Bound states of a waveguide junction with three leads

· · · · · · A · ↑
· · · · B C D E F
← G · H I J K L ·
· M N O · · P · ·
← Q · · · · · · ·

A to Q are unit squares. Each arrow continues its row or column to infinity. With hard walls, bound the eigenvalues λₙ of −∇² below the continuum.

Bounds are rounded outwards (lower ones down, upper ones up). Gaps and binding energies come from the printed numbers.

The leads are 1 wide, so the continuum's edge is π² = 9.869604. Hersch's method gives each shared border its own number p, and adds p∫ψ² over that border to the energy on one side and −p∫ψ² on the other, which changes nothing in total. Each piece then separates into intervals with these Robin coefficients at their ends (∞ at walls), and λ₁ is at least the lowest piece's level. The table gives each interval's two coefficients and its ground state, with rounded constants and coordinates measured within the piece, and adds up the exact levels, each rounded down.

piece | x ends: ground state | y ends: ground state | level ≥
A | (∞, ∞): sin(πx) | (−2.74, ∞): sinh(2.72(1−y)) | 9.86 − 7.38 = 2.48
B | (∞, −0.82): sin(0.722x) | (−0.24, ∞): sin(1.40(1−y)) | 0.52 + 1.96 = 2.48
C | (0.82, −0.44): sin(0.131x + 0.16) | (0, ∞): cos(πy/2) | 0.01 + 2.46 = 2.47
D | (0.44, 0.84): cos(1.06x − 0.39) | (0, 2.74): cos(1.17y) | 1.12 + 1.36 = 2.48
E | (−0.84, 1.92): sinh(0.628(1−x) + 0.34) | (0.22, ∞): sin(1.70(1−y)) | −0.40 + 2.88 = 2.48
F | (−1.92, ∞): sinh(1.82(1−x)) | (∞, 2.72): sin(2.42y) | −3.33 + 5.83 = 2.50
G | (2.72, ∞): sin(2.42(1−x)) | (−1.92, ∞): sinh(1.82(1−y)) | 5.83 − 3.33 = 2.50
H | (∞, −1.76): sinh(1.63x) | (1.92, ∞): sin(2.27(1−y)) | −2.66 + 5.16 = 2.50
I | (1.76, −0.84): sinh(0.656x + 0.39) | (∞, 0.24): sin(1.71y) | −0.44 + 2.92 = 2.48
J | (0.84, −0.44): sin(0.164x + 0.19) | (∞, 0): sin(πy/2) | 0.02 + 2.46 = 2.48
K | (0.44, 0.83): cos(1.06x − 0.39) | (2.74, 0): cos(1.17(1−y)) | 1.12 + 1.36 = 2.48
L | (−0.83, ∞): sin(0.702(1−x)) | (∞, −0.22): sin(1.42y) | 0.49 + 2.00 = 2.49
M | (∞, −1.12): sinh(0.607x) | (1.92, 1.92): cos(1.70y − 0.85) | −0.37 + 2.87 = 2.50
N | (1.12, −2.7): cosh(2.71x + 0.44) | (∞, ∞): sin(πy) | −7.35 + 9.86 = 2.51
O | (2.7, ∞): sin(2.41(1−x)) | (∞, −1.92): sinh(1.82y) | 5.81 − 3.33 = 2.48
P | (∞, ∞): sin(πx) | (∞, −2.74): sinh(2.72y) | 9.86 − 7.38 = 2.48
Q | (2.72, ∞): sin(2.42(1−x)) | (∞, −1.92): sinh(1.82y) | 5.83 − 3.33 = 2.50

The leads at F, G and Q, with p = −2.72, have π² − 2.72² ≥ 2.47. So λ₁ ≥ 2.47.

Cutting off a lead 1.5 widths down with a Robin wall of coefficient κ leaves a tail that costs at least its threshold minus κ². So λₙ is at least the smaller of that and the cut region's n-th level, which finite elements bound by Lehmann–Goerisch. The same functions, with tails that decay at the rate κ, give upper bounds. Binding is the edge minus the upper bound.

n | κ | lower | upper | binding/edge | gap/binding
1 | 2.682 | 2.67258 | 2.67260 | 72.9% | 0.00028%
2 | 2.312 | 4.52102 | 4.52105 | 54.2% | 0.00056%
3 | 1.671 | 7.07631 | 7.07639 | 28.3% | 0.0029%
4 | 1.57 | 7.40198 | 7.40217 | 25.0% | 0.0077%
5 | 1.35 | 8.04530 | 8.04552 | 18.5% | 0.012%
6 | 1.1 | 8.65755 | 8.65807 | 12.3% | 0.043%
7 | 0.6395 | 9.46016 | 9.46047 | 4.15% | 0.076%
8 | 0.4964 | 9.62270 | 9.62309 | 2.50% | 0.16%

Neumann cuts at the arrows' tails leave level 9 at or above 10.67, so exactly eight levels lie below the edge. The maps give the trial probabilities in percent (uncertified), with the sign of ψ, or ± where both signs matter.

n = 1, with under 1% in the leads:
 ·  ·  ·  ·  ·  1  ·  ·
 ·  ·  ·  3 16 24  6 <1
<1  · <1  3 16 24  6  ·
<1 <1 <1  ·  ·  1  ·  ·
<1  ·  ·  ·  ·  ·  ·  ·

n = 2, with under 1% in the leads:
  ·   ·   ·   ·   ·  <1   ·   ·
  ·   ·   · +14 +14  −9 −11  −1
 <1   ·  +1 +18 +15  −8  −9   ·
 <1  <1  <1   ·   ·  <1   ·   ·
 <1   ·   ·   ·   ·   ·   ·   ·

n = 3, with 1% in the leads:
  ·   ·   ·   ·   ·  <1   ·   ·
  ·   ·   ·  +8  ±6  ±7 +22  +5
 <1   ·  +5 +17  ±7  ±8 +10   ·
 +1  +1  +2   ·   ·  <1   ·   ·
 <1   ·   ·   ·   ·   ·   ·   ·

n = 4, with 5% in the leads:
  ·   ·   ·   ·   ·  <1   ·   ·
  ·   ·   ·  <1  <1  <1  −1  <1
+15   ·  <1  <1  <1  <1  <1   ·
+50 +12  +2   ·   ·  <1   ·   ·
+15   ·   ·   ·   ·   ·   ·   ·

n = 5, with under 1% in the leads:
  ·   ·   ·   ·   ·  −6   ·   ·
  ·   ·   ·  <1  −8 −27  −4  −1
 <1   ·  +1  +2  +4 +33  +6   ·
 <1  <1  +1   ·   ·  +7   ·   ·
 <1   ·   ·   ·   ·   ·   ·   ·

n = 6, with 3% in the leads:
  ·   ·   ·   ·   ·  +2   ·   ·
  ·   ·   ·  −1  ±2  +7  −4  −5
 −1   · +29  +6  −2  ±1  −2   ·
 −1  +5 +28   ·   ·  <1   ·   ·
 −1   ·   ·   ·   ·   ·   ·   ·

n = 7, with 28% in the leads:
  ·   ·   ·   ·   ·  −1   ·   ·
  ·   ·   ·  −4  ±2  ±3  ±6 +30
 <1   ·  +2  −3  +5  ±3  −2   ·
 <1  +3  +8   ·   ·  <1   ·   ·
 <1   ·   ·   ·   ·   ·   ·   ·

n = 8, with 53% in the leads:
  ·   ·   ·   ·   ·  <1   ·   ·
  ·   ·   ·  <1  <1  <1  <1  <1
+21   ·  <1  <1  <1  <1  <1   ·
 ±5  <1  <1   ·   ·  <1   ·   ·
−21   ·   ·   ·   ·   ·   ·   ·